A relativistic kinetic energy with a quartic potential in three dimensions

(a) A particle in three dimensions has H = √(p² + M²) + V with M = 0 and V = 4r⁴ + r²/2 + 4r (ħ = c = 1). Enclose its lowest energy E₀.
(b) Enclose its lowest energy E₀ with angular momentum ℓ = 2. The rest is as in (a).
(c) Enclose its lowest energy E₀ with angular momentum ℓ = 3. The rest is as in (a).

Bounds are rounded outwards (lower ones down, upper ones up), and Kato's constant is rounded down. Gaps and percentages come from the rounded numbers as printed.

(a) As e^(−t|p|) preserves positivity, Barta's |p| ≥ (|p|φ)/φ holds for φ > 0. On the Poisson kernel b(b² + r²)^(−2), and on its integral over b, |p| acts as −∂/∂b.

Kato's inequality has the constant 2/π > 5/8 here, so |p| ≥ (5/8)/r. With U = V + (5/8)/r,
  r(U − 19/6) = 4r⁵ + r³/2 + 4r² − 19r/6 + 5/8 = (r − 3/8)²(4r³ + 3r² + 32r/27 + 40/9) + 433r³/432 + 13r²/576 ≥ 0
so E₀ ≥ 19/6 > 3.16.

φ = (25/144 + r²)^(−1) gives |p| ≥ (5/6)/(25/144 + r²). With U = V + (5/6)/(25/144 + r²),
  (144r² + 25)(U − 17/4) = 576r⁶ + 172r⁴ + 576r³ − 1199r²/2 + 100r + 55/4 = (r − 5/12)²(576r⁴ + 480r³ + 472r² + 886r + 368/9) + 16(r − 5/8)² + 55r/216 + 65/162 ≥ 0
so E₀ ≥ 17/4 = 4.25.

φ = (9/25 + r²)^(−2) gives |p| ≥ (9/5 − 5r²/3)/(9/25 + r²). With U = V + (9/5 − 5r²/3)/(9/25 + r²),
  (25r² + 9)(U − 37/8) = 100r⁶ + 97r⁴/2 + 100r³ − 3667r²/24 + 36r + 27/8 = (r − 1/2)²(100r⁴ + 100r³ + 247r²/2 + 198r + 27/2) + r³/2 + 5r²/6 ≥ 0
so E₀ ≥ 37/8 > 4.62.

Upper bound. The state ψ = e^(−a²r²/2) has ⟨H⟩ = 2a/√π + 15/a⁴ + 3/(4a²) + 8/(√π·a). That is least near a = 2.69, and a = 5/2 gives E₀ ≤ 5/√π + 48/125 + 3/25 + 16/(5√π) < 5.14.

So 4.62 ≤ E₀ ≤ 5.14, a gap of 10% of the height above M + min V (5.10). Numerically (uncertified) E₀ ≈ 5.096. On the same scale the lower bounds 3.16, 4.25 and 4.62 miss it by 38%, 17% and 9.3%, and the upper by 0.86%.

(b) Writing ψ = r²Yf(r), with Y a spherical harmonic, makes f a radial function in 7 dimensions, on which |p| acts as it does there. On the Poisson kernel b(b² + r²)^(−4), and on its integral over b, |p| acts as −∂/∂b.

Kato's inequality has the constant 8/π > 5/2 here, so |p| ≥ (5/2)/r. With U = V + (5/2)/r,
  r(U − 43/6) = 4r⁵ + r³/2 + 4r² − 43r/6 + 5/2 = r(r − 1/2)²(4r² + 4r + 7/2) + (13/2)(r − 193/312)² + 191/14976 ≥ 0
so E₀ ≥ 43/6 > 7.16.

φ = (9/25 + r²)^(−3) gives |p| ≥ (18/5)/(9/25 + r²). With U = V + (18/5)/(9/25 + r²),
  (25r² + 9)(U − 202/25) = 100r⁶ + 97r⁴/2 + 100r³ − 395r²/2 + 36r + 432/25 = (r − 3/5)²(100r⁴ + 120r³ + 313r²/2 + 1223r/5 + 57039/2300) + (1369/92)(r − 693/925)² ≥ 0
so E₀ ≥ 202/25 = 8.08.

φ = (49/100 + r²)^(−4) gives |p| ≥ (49/10 − 10r²/7)/(49/100 + r²). With U = V + (49/10 − 10r²/7)/(49/100 + r²),
  (100r² + 49)(U − 131/16) = 400r⁶ + 246r⁴ + 400r³ − 26239r²/28 + 196r + 1421/16 = r(r − 5/8)²(400r³ + 500r² + 2859r/4 + 8785/8) + (280179/1792)(r − 3/4)² + 2813r/1792 + 24821/28672 ≥ 0
so E₀ ≥ 131/16 > 8.18.

Upper bound. The state f = e^(−a²r²/2) has ⟨H⟩ = 16a/(5√π) + 63/a⁴ + 7/(4a²) + 64/(5√π·a). That is least near a = 3.07, and a = 3 gives E₀ ≤ 48/(5√π) + 7/9 + 7/36 + 64/(15√π) < 8.80.

So 8.18 ≤ E₀ ≤ 8.80, a gap of 7.1% of the height above M + min V (8.79). Numerically (uncertified) E₀ ≈ 8.788. On the same scale the lower bounds 7.16, 8.08 and 8.18 miss it by 19%, 8.1% and 6.9%, and the upper by 0.14%.

(c) Writing ψ = r³Yf(r), with Y a spherical harmonic, makes f a radial function in 9 dimensions, on which |p| acts as it does there. On the Poisson kernel b(b² + r²)^(−5), and on its integral over b, |p| acts as −∂/∂b.

Kato's inequality has the constant 9π/8 > 7/2 here, so |p| ≥ (7/2)/r. With U = V + (7/2)/r,
  r(U − 44/5) = 4r⁵ + r³/2 + 4r² − 44r/5 + 7/2 = r(r − 2/3)²(4r² + 16r/3 + 35/6) + (254/27)(r − 769/1270)² + 4357/85725 ≥ 0
so E₀ ≥ 44/5 = 8.8.

φ = (4/9 + r²)^(−4) gives |p| ≥ (16/3)/(4/9 + r²). With U = V + (16/3)/(4/9 + r²),
  (9r² + 4)(U − 173/18) = 36r⁶ + 41r⁴/2 + 36r³ − 169r²/2 + 16r + 86/9 = (r − 2/3)²(36r⁴ + 351r³/8 + 63r² + 201r/2 + 43/2) + 33r⁵/8 ≥ 0
so E₀ ≥ 173/18 > 9.61.

φ = (9/16 + r²)^(−5) gives |p| ≥ (27/4 − 4r²/3)/(9/16 + r²). With U = V + (27/4 − 4r²/3)/(9/16 + r²),
  (16r² + 9)(U − 39/4) = 64r⁶ + 44r⁴ + 64r³ − 1037r²/6 + 36r + 81/4 = (r − 2/3)²(64r⁴ + 256r³/3 + 388r²/3 + 5360r/27 + 2977/162) + 16(r − 1123/1296)² + 7259/104976 ≥ 0
so E₀ ≥ 39/4 = 9.75.

Upper bound. The state f = e^(−a²r²/2) has ⟨H⟩ = 128a/(35√π) + 99/a⁴ + 9/(4a²) + 512/(35√π·a). That is least near a = 3.22, and a = 3 gives E₀ ≤ 384/(35√π) + 11/9 + 1/4 + 512/(105√π) < 10.42.

So 9.75 ≤ E₀ ≤ 10.42, a gap of 6.5% of the height above M + min V (10.3). Numerically (uncertified) E₀ ≈ 10.344. On the same scale the lower bounds 8.80, 9.61 and 9.75 miss it by 15%, 7.1% and 5.8%, and the upper by 0.74%.